Weighted clusters for the spin-1/2 XXZ model on a modulated face-centred cubic lattice, J = (−1, −1, −0.4, 0.3), Δ = −4

Spins 1/2 sit on an infinite face-centred cubic lattice with a periodic pattern of couplings. Its 3D cell has two sites (A1, A2), and A2(−1,0,0) is A2 shifted by (−1,0,0) cells. Each cell's twelve bonds form four symmetry classes:
class 1, J₁ = −1: A1–A2, A1–A2(−1,0,0), A1–A2(0,−1,0), A1–A2(−1,−1,0) (making sheets)
class 2, J₂ = −1: A1–A1(0,1,0), A2–A2(1,0,0) (making chains)
class 3, J₃ = −0.4: A1–A2(0,0,−1), A1–A2(−1,0,−1), A1–A2(0,−1,−1), A1–A2(−1,−1,−1) (making sheets)
class 4, J₄ = 0.3: A1–A1(1,0,0), A2–A2(0,1,0) (making chains)
H = Σ J (SˣᵢSˣⱼ + SʸᵢSʸⱼ + Δ SᶻᵢSᶻⱼ) counts each bond once, with Δ = −4 and ħ = 1. Bound the ground-state energy per site, e.

Bounds are rounded outwards (lower ones down, upper ones up). Gaps and percentages come from the printed numbers.

Let t₁, t₂, t₃, t₄ be the means of ⟨SˣSˣ + SʸSʸ⟩ over each class and z₁, z₂, z₃, z₄ those of ⟨SᶻSᶻ⟩ over each class. Then e = −2t₁ − t₂ − 0.8 t₃ + 0.3 t₄ + 8z₁ + 4z₂ + 3.2 z₃ − 1.2 z₄. One bond splits by its total Sᶻ, with levels −1.5, −0.5, 1 in classes 1 and 2; −0.6, −0.2, 0.4 in class 3; 0.15, 0.45, −0.3 in class 4. Term by term, e ≥ −3 × 1.5 − 2 × 0.6 − 0.3 = −6.0000.

Any state bounds e from above. These repeat a unit along the given cell vectors, perhaps with commuting or disjoint gates on top, so that interval arithmetic can evaluate them on the infinite lattice.
optimized unit | repeated by | e ≤
two unentangled spins | (1,0,0) (0,1,0) (0,0,1) | −2.1 + 10⁻⁶
two spins with 12 commuting gates exp(−iθSᶻSᶻ), one a bond, in local axes | (1,0,0) (0,1,0) (0,0,1) | −2.1460
one 16-site cluster | (2,−2,0) (1,1,1) (1,1,−1) | −2.1308
one 16-site cluster joined by three 4-site gates | (2,−2,0) (1,1,1) (1,1,−1) | −2.1412

For Anderson's cluster bound, spread one cell's total couplings, −4 for t₁, −2 for t₂, −1.6 for t₃, 0.6 for t₄, 16 for z₁, 8 for z₂, 6.4 for z₃ and −2.4 for z₄, over the matching terms in a cluster, to make an operator W. Averaged over its symmetry copies, ⟨W⟩ = 2e in the ground state, so e ≥ λ/2 for its lowest eigenvalue λ. The weights can be tuned, and other terms added with weights that cancel over equivalent places, since neither changes that average. These are five of 38 clusters tried with tuned weights, each the best trade-off of bound and simplicity in its size range, except IV, picked as a weaker contrast:
I, A1 with six of its twelve neighbours and one further site: A1, A2, A2(−1,0,0), A2(0,−1,0), A2(−1,−1,0), A1(0,0,1), A1(0,1,0), A1(0,−1,0)
II, a tetrahedron with six of its 24 neighbours: A1, A2, A1(0,1,0), A2(−1,0,0), A2(−1,0,−1), A1(−1,0,0), A1(−1,1,0), A2(0,0,−1), A2(−1,1,0), A2(−1,−1,0)
III, A1 with ten of its twelve neighbours and one further site: A1, A2(0,0,−1), A2(−1,0,−1), A2(0,−1,−1), A2(−1,−1,−1), A1(0,0,−1), A1(0,1,0), A1(0,−1,0), A2, A2(−1,0,0), A2(0,−1,0), A2(−1,−1,0)
IV, a square with eight of its 26 neighbours: A1, A1(1,0,0), A1(1,1,0), A1(0,1,0), A2(0,0,−1), A2, A2(0,1,−1), A2(0,−1,−1), A1(0,−1,0), A1(1,−1,0), A1(0,2,0), A1(1,2,0)
V, A1 with its twelve neighbours and one further site: A1, A2(0,0,−1), A2(−1,0,−1), A2(0,−1,−1), A2(−1,−1,−1), A1(0,0,−1), A1(0,1,0), A1(0,−1,0), A1(1,0,0), A1(−1,0,0), A2, A2(−1,0,0), A2(0,−1,0), A2(−1,−1,0)

The table has certified lower bounds on e, with the number of free weights in brackets. The gap is from a row's best bound to the best trial state's energy, relative to that energy's magnitude, 2.1460.
cluster | sites | bonds by class | equal weights | tuned weights | added pair terms | added four-site terms | gap | seconds
I | 8 | 8+4+4+2 | −2.3452 | −2.2430 (4) | none free | −2.2385 (6) | 4.3% | 0.8
II | 10 | 10+4+6+4 | −2.4181 | −2.1842 (20) | −2.1777 (30) | not run | 1.5% | 3
III | 12 | 12+6+8+4 | −2.2313 | −2.1602 (12) | −2.1574 (18) | not run | 0.53% | 2
IV | 12 | 4+6+12+6 | −3.0098 | −2.2140 (10) | −2.2113 (14) | not run | 3.0% | 1
V | 14 | 16+6+12+6 | −2.2201 | −2.1526 (18) | −2.1520 (32) | not run | 0.28% | 15
On V, tuned weights close 91% of the gap from −2.2201 and added pair terms 0.81%. The 10 sites of II beat the 12 of IV by 0.0336.

Number the sites of IV from 1 to 12. Each row's terms share its weight evenly.
for | terms | equal weight | mean in a ground state of that W | tuned weight
t₁ | 1–6, 2–6, 3–6, 4–6 | −4 | 0.074 | −4
t₂ | 1–4, 2–3 | −2/3 | 0.007 | 0.51
t₂ | 1–9, 2–10, 3–12, 4–11 | −4/3 | 0.086 | −2.51
t₃ | 1–5, 2–5, 3–5, 4–5 | −8/15 | 0.020 | −1.04
t₃ | 1–8, 2–8, 3–7, 4–7 | −8/15 | 0.031 | −0.44
t₃ | 7–11, 7–12, 8–9, 8–10 | −8/15 | 0.003 | −0.12
t₄ | 1–2, 3–4 | 0.2 | 0.007 | 1.58
t₄ | 5–7, 5–8 | 0.2 | 0.001 | −0.73
t₄ | 9–10, 11–12 | 0.2 | 0.0003 | −0.25
z₁ | 1–6, 2–6, 3–6, 4–6 | 16 | −0.237 | 16
z₂ | 1–4, 2–3 | 8/3 | 0.235 | 8.45
z₂ | 1–9, 2–10, 3–12, 4–11 | 16/3 | −0.246 | −0.45
z₃ | 1–5, 2–5, 3–5, 4–5 | 32/15 | −0.242 | 4.37
z₃ | 1–8, 2–8, 3–7, 4–7 | 32/15 | −0.243 | 0.95
z₃ | 7–11, 7–12, 8–9, 8–10 | 32/15 | 0.245 | 1.08
z₄ | 1–2, 3–4 | −0.8 | 0.236 | −1.33
z₄ | 5–7, 5–8 | −0.8 | 0.248 | −0.97
z₄ | 9–10, 11–12 | −0.8 | 0.242 | −0.1
Equal weights let z₂ be −0.246 on 1–9 but 0.235 on the equivalent 1–4. Tuning gives these two terms the weights −0.11 and 4.2, and both means become 0.220 in a mixture of the tuned W's lowest states. For total Sᶻ = 0, 1, 2, 3, 4, W's lowest levels are −4.4268, −4.4296, −4.4279, −3.7378, −3.0355, and no other sector goes below the least of them. With these rounded weights, interval Cholesky factorization proves W ≥ −4.4296, so e ≥ −2.2148. The table's −2.2140 comes from a separate certificate, with the weights tuned to seven decimals.

That optimum still tells apart operators that the lattice makes equivalent. Added terms equalize the set below, the best of up to four tried, using one of the four further free weights.
added terms | mean beforehand | weight
SˣSˣ + SʸSʸ on 1–3, 2–4 | 0.019 | 0.85
SˣSˣ + SʸSʸ on 1–10, 2–9, 3–11, 4–12 | 0.009 | −0.85
The 18 earlier weights are now −4, 0.37, −2.37, −1.1, −0.36, −0.14, 1.9, −1.57, 0.27, 16, 8.29, −0.29, 4.43, 0.9, 1.07, −0.82, −1.6, 0.02. With this rounding, W ≥ −4.4234, so e ≥ −2.2117, a gain of 0.0031. The table's −2.2113 comes from a separate certificate, with all 14 free weights tuned to seven decimals.

The best lower bound is the table's entry for V with added pair terms, whose certificate isn't printed. So −2.1520 ≤ e ≤ −2.1460, which is 0.0460 to 0.0520 below the unentangled state's −2.1.
uncertified mean | optimum of cluster V | best trial state | difference × coefficient in e
t₁ | 0.0474 | 0.0400 | 0.0148
t₂ | 0.0095 | 0.0036 | 0.0059
t₃ | 0.0188 | 0.0133 | 0.0044
t₄ | 0.0092 | 0.0036 | −0.0017
z₁ | −0.2422 | −0.2444 | −0.0176
z₂ | 0.2399 | 0.2428 | 0.0116
z₃ | −0.2403 | −0.2430 | −0.0086
z₄ | 0.2401 | 0.2428 | −0.0032
The last column adds up to 0.0056, which differs from cluster V's gap of 0.0060 owing to rounding.

Retuning cluster III, without added terms, at other values of Δ gives these bounds, beside some of its uncertified means:
Δ | e ≥ | z₁ | z₂ | z₃ | z₄
−7 | −3.7053 | −0.25 | 0.25 | −0.25 | 0.25
−6 | −3.1860 | −0.25 | 0.25 | −0.25 | 0.25
−5 | −2.6697 | −0.24 | 0.24 | −0.24 | 0.25
−3 | −1.6726 | −0.21 | 0.20 | −0.21 | 0.22
−2 | −1.2783 | −0.11 | 0.05 | −0.09 | 0.13
0 | −0.9686 | −0.03 | −0.03 | −0.01 | 0.002
Used as a trial state at another Δ, the original ground state has energy e + (−2z₁ − z₂ − 0.8 z₃ + 0.3 z₄)(Δ + 4), which can't be below that row's bound. Since e ≤ −2.1460, Δ = −3 gives −2z₁ − z₂ − 0.8 z₃ + 0.3 z₄ ≥ (−1.6726 + 2.1460)/1 ≥ 0.473 and Δ = −7 gives −2z₁ − z₂ − 0.8 z₃ + 0.3 z₄ ≤ (−3.7053 + 2.1460)/(−3) ≤ 0.520.